The shared triton in tropolone

In tropolone (SMILES O=c1cccccc1O), let x be the part of the nuclei's displacement that changes sign when the triton moves from one O to the other, and y the accompanying part that does not, in mass-weighted units of 0.706 and 0.472 √u Å. In cm⁻¹, on the whole plane,

H = −33.8 ∂²/∂x² − 75.6 ∂²/∂y² + V(x) + 2790(y − x²)², V = −3152x² + 1721x⁴.

The surface was fitted to MP2/def2-TZVP energies near the valley, for |x| ≤ 1 (rms error 90 cm⁻¹); the rounded numbers define H. With other modes frozen and an approximate barrier, its splittings can be far from the molecule's. Bound the lowest levels that are even and odd in x, E₀ and E₁, and δ = E₁ − E₀. All claims are about this model, not about experiment.

Bounds, including intermediate ones, derived ones and any figure marked "at least", are rounded outwards (lower ones down, upper ones up). Percentages and values of δ come from the printed numbers.

The valley y = x² has minima of −1443.2 at x = ±0.957. At each x, the motion in y is an oscillator with ground energy √(75.6·2790) ≥ 459.264. Replacing it by that number lowers H (Brattsev and Epstein's form of the Born–Oppenheimer bound). The remaining −33.8 d²/dx² + V has certified levels above −1002.978 and −1001.444, so E₀ and E₁ are at least −543.714 and −542.180.

The same oscillator state, f(x)exp(−a(y − x²)²/2) with a = √(2790/75.6), gives Born and Huang's upper bounds. Its dependence on x adds 2·33.8·ax² ≤ 410.7x² to V, and the levels are at most −229.364 and −223.398. Holding the Gaussian at y = 0.78 instead turns V into 1697.436 − 7504.4x² + 4511x⁴, and gives −273.997 and −273.894.

For a convergent lower bound, set aside 0.2 of the spring as a fixed oscillator:

2790(y − x²)² = 558(y − 0.78)² + 2232S² − (558/0.8)(x² − 0.78)², S = y − 0.78 − (x² − 0.78)/0.8.

V plus the negative term is about −5838.674 + 2644.2x² + 1023.5(x² − 2.3)². So H is two oscillators, with quanta 597.91 and 410.78, plus squares. Bazley and Fox's S² ≥ SPS, with P the projector on products of N states in x, of one parity, and L in y, and the like for the other square, leaves a finite matrix. The upper ends are Ritz values in (N + 1) × (L + 1) states. Past 8 × 6, each row is the tightest on E₀ of three sizes tried.

N × L | E₀ | E₁ | δ | time
3 × 2 | [−1661, −306] | [−1062, −324] | [−756, 1337] | 20 ms
4 × 3 | [−567, −358] | [−508, −364] | [−150, 203] | 30 ms
6 × 4 | [−413, −383] | [−408, −382] | [−25, 31] | 90 ms
8 × 6 | [−391.0, −388.0] | [−389.1, −386.4] | [−1.1, 4.6] | 40 ms
11 × 8 | [−388.80, −388.54] | [−387.22, −386.97] | [1.32, 1.83] | 80 ms
15 × 11 | [−388.6088, −388.6004] | [−387.0336, −387.0251] | [1.566, 1.584] | 200 ms
20 × 15 | [−388.60239, −388.60228] | [−387.02709, −387.02697] | [1.57519, 1.57542] | 500 ms

This passes the adiabatic lower bound at 6 × 4. Relative to the zero-point energy 1050, that bound is off by 15%, Born and Huang's by 15% and the fixed Gaussian's by 11%. For this model of tropolone with a triton, the best bounds above give 1.57519 ≤ δ ≤ 1.57542. Differences of one-sided bounds are not bounds: the valley alone gives δ ≈ 1.534 (too low), Born and Huang's state gives δ ≈ 5.966 (too high) and the fixed Gaussian gives δ ≈ 0.103 (too low). E₀ lies below the saddle's energy plus the zero-point energy in y, by at least 840.

Gaps and ratios use the printed bounds unless stated. Intermediate decimals and uncertified values are each rounded from full precision.